Relaxation rate of a facilitated spin chain with additive rates

In equilibrium the sites of an infinite chain independently hold 0 or 1, with probabilities 1/5 and 4/5. Site i is redrawn at a rate equal to the number of the sets {i + 3}, {i − 1, i + 1} and {i − 1, i + 2} that hold only 1's. Bound the generator's gap Δ.

All bounds are rounded outwards (lower ones down, upper ones up). The percentage width comes from the printed bounds, as does the percentage after “at least”, which is rounded down.

Minus the generator is H = Σhᵢ, where hᵢ = g(1 − average over site i), and the rate g depends on the context, which is written with a dot for that site. A site with 111 on its right is always mobile, so that string can spread to free any site, and only constants are invariant.

On 2 free sites (in parentheses) between fixed ones, the slowest blocks of H are
0(00,01)001 (and 4 more with this spectrum): [[4,−4], [−1,1]]/5, eigenvalues 0, 1
0(00,01,10,11)010 (and 1 more with this spectrum): [[4,0,−4,0], [0,4,0,−4], [−1,0,5,−4], [0,−1,−1,2]]/5, characteristic polynomial x(x − 1)(5x² − 10x + 4), eigenvalues 0, (5 − √5)/5, 1, (5 + √5)/5
0(00,01,10,11)011: [[8,−4,−4,0], [−1,5,0,−4], [−1,0,9,−8], [0,−1,−2,3]]/5, characteristic polynomial x(x − 1)(5x² − 20x + 19), eigenvalues 0, 1, (10 − √5)/5, (10 + √5)/5
0(00,01,10,11)110: [[4,0,−4,0], [0,4,0,−4], [−1,0,9,−8], [0,−1,−2,3]]/5, characteristic polynomial x(x − 1)(5x² − 15x + 8), eigenvalues 0, (15 − √65)/10, 1, (15 + √65)/10
1(00,01,10,11)010 (and 1 more with this spectrum): [[4,0,−4,0], [0,8,0,−8], [−1,0,5,−4], [0,−2,−1,3]]/5, characteristic polynomial x(25x³ − 100x² + 119x − 40), eigenvalues 0, 0.571, 1.34, 2.09

On 3 free sites, the slowest blocks of H are
0(000,001,010,011,100,101,110,111)100: [[4,0,0,0,−4,0,0,0], [0,4,0,0,0,−4,0,0], [0,0,8,−4,0,0,−4,0], [0,0,−1,5,0,0,0,−4], [−1,0,0,0,5,0,−4,0], [0,−1,0,0,0,9,0,−8], [0,0,−1,0,−1,0,6,−4], [0,0,0,−1,0,−2,−1,4]]/5, characteristic polynomial x(x − 1)²(x − 2)(125x⁴ − 625x³ + 1020x² − 632x + 128), eigenvalues 0, 0.421, 0.678, 1 (×2), 1.48, …
1(000,001,010,011,100,101,110,111)001: [[4,−4,0,0,0,0,0,0], [−1,5,0,0,0,−4,0,0], [0,0,8,−4,0,0,−4,0], [0,0,−1,9,0,0,0,−8], [0,0,0,0,4,−4,0,0], [0,−1,0,0,−1,6,0,−4], [0,0,−1,0,0,0,5,−4], [0,0,0,−2,0,−1,−1,4]]/5, characteristic polynomial x(x − 1)(625x⁶ − 5000x⁵ + 15725x⁴ − 24710x³ + 20240x² − 8080x + 1216), eigenvalues 0, 0.386, 0.629, 1, 1.18, …

Upper bounds. A test function Σₓe^(ikx)uₓ gives Δ ≤ f/S, its Dirichlet form over its variance, per site. Below, [w] is 1 where the string w occurs and 0 elsewhere. For u = [00] at k = 0, f sums probability × rate × |change|² over one direction of each move that contributes: 0(1→0)001 16/3125 × 1/5 × 4; 0(1→0)011 64/3125 × 1/5 × 4; 0(1→0)101 64/3125 × 1/5 × 1; 0(1→0)111 256/3125 × 1/5 × 1; 1(1→0)001 64/3125 × 1/5 × 1; 1(1→0)010 64/3125 × 1/5 × 1; 1(1→0)011 256/3125 × 2/5 × 1. S is the Fourier sum of the covariances at all distances, and both come from unrounded values. The best few distinct bounds from each length of string, with k the best multiple of π/2 or π/3 for each u:
u | mean | covariance at distance 0, 1, … | k | S | f | Δ ≤
[0] | 1/5 | 4/25 | 0 | 4/25 | 208/625 | 52/25
[00] | 1/25 | 24/625, 4/625 | 0 | 32/625 | 256/3125 | 8/5
[01] | 4/25 | 84/625, −16/625 | π | 116/625 | 1104/3125 | 276/145
[000] | 1/125 | 124/15625, 24/15625, 4/15625 | 0 | 36/3125 | 1552/78125 | 388/225
[001] | 4/125 | 484/15625, −16/15625, −16/15625 | π/3 | 484/15625 | 0.0633 | 2.05
[0000] | 1/625 | 0.00160, 0.000317, 24/390625, 4/390625 | 0 | 928/390625 | 1552/390625 | 97/58
[00000] | 1/3125 | 0.000320, 0.0000639, 0.0000127, 2.46×10⁻⁶, … | 0 | 0.000479 | 0.000795 | 1.66
[000000] | 1/15625 | 0.0000640, 0.0000128, 2.56×10⁻⁶, 5.08×10⁻⁷, … | 0 | 0.0000959 | 0.000159 | 1.66
Optimizing u on 2, 3, 7, 9 sites (2, 4, 64, 256 parameters, 0.3 s) gives Δ ≤ 1.49, 1.40, 1.15, 1.13 at k = 0.

Lower bounds. Let εₘ be the least nonzero level of m consecutive terms with the worst fixed boundary. Terms more than 3 apart commute, so their products are ≥ 0, and ‖h‖ ≤ 3. Squaring the block and adding its translates, as Knabe did, then gives Δ ≥ (mεₘ − 3² × 3)/(m − 3), which no length below makes positive. More flexibly, a semidefinite program makes Σᵢⱼhᵢhⱼ/(m − |i − j|) − γΣhᵢ/m + Y⊗1 − 1⊗Y ≥ 0 on the block, where Y acts on the excited states of m − 1 terms, within each class of strings that they connect. Over all translates Y cancels and only distant products are missing, so H² ≥ γH and Δ ≥ γ.
m | largest matrix | εₘ ≥ | that boundary | unknowns in Y | γ | seconds
4 | 16 | 0.3010 | 0…001 | 348 | 0.0832 | 0.2
5 | 32 | 0.2598 | 0…001 | 1744 | 0.425 | 2
6 | 64 | 0.3038 | 0…001 | 7248 | 0.425 | 45
7 | 128 | 0.3038 | 0…001 | – | not run | 0.08
8 | 256 | 0.3038 | 0…001 | – | not run | 0.4

What mattered at m = 5. Each version of that inequality is limited by a worst block state (uncertified), whose products at distance 0, 1, … add up to about the best γ, in units of its energy. With Y = 0 it has 49, <1, 10, 40, 1% of its energy on successive terms, whereas Y forces equal shares.
version | % of its energy in the leading contexts | products by distance | γ
Y = 0 | 0·111: 34, 1·110: 33, 0·011: 10, 1·010: 8, the rest: 15 | 1.404, −0.416, 0.027, −1.239, 0.002 | none
no products beyond distance 3 | 0·001: 61, 1·010: 30, 1·100: 4, 0·011: 3, the rest: 2 | 1.016, −0.364, 0.034, −0.463 | 0.222
full | 1·010: 49, 1·100: 24, 1·001: 19, 0·001: 5, the rest: 3 | 1.023, −0.610, 0.013, 0.0001, ≈0 | 0.425

So 0.425 ≤ Δ ≤ 1.13, a width of 62% of the upper bound. The level ε₈ ≤ 0.3039, with ≈0, ≈0, ≈0, ≈0, 21, 43, 21, 15% of its energy on successive terms (averaged over its degenerate states), lies at least 28% below Δ: the ends put it inside the bulk gap.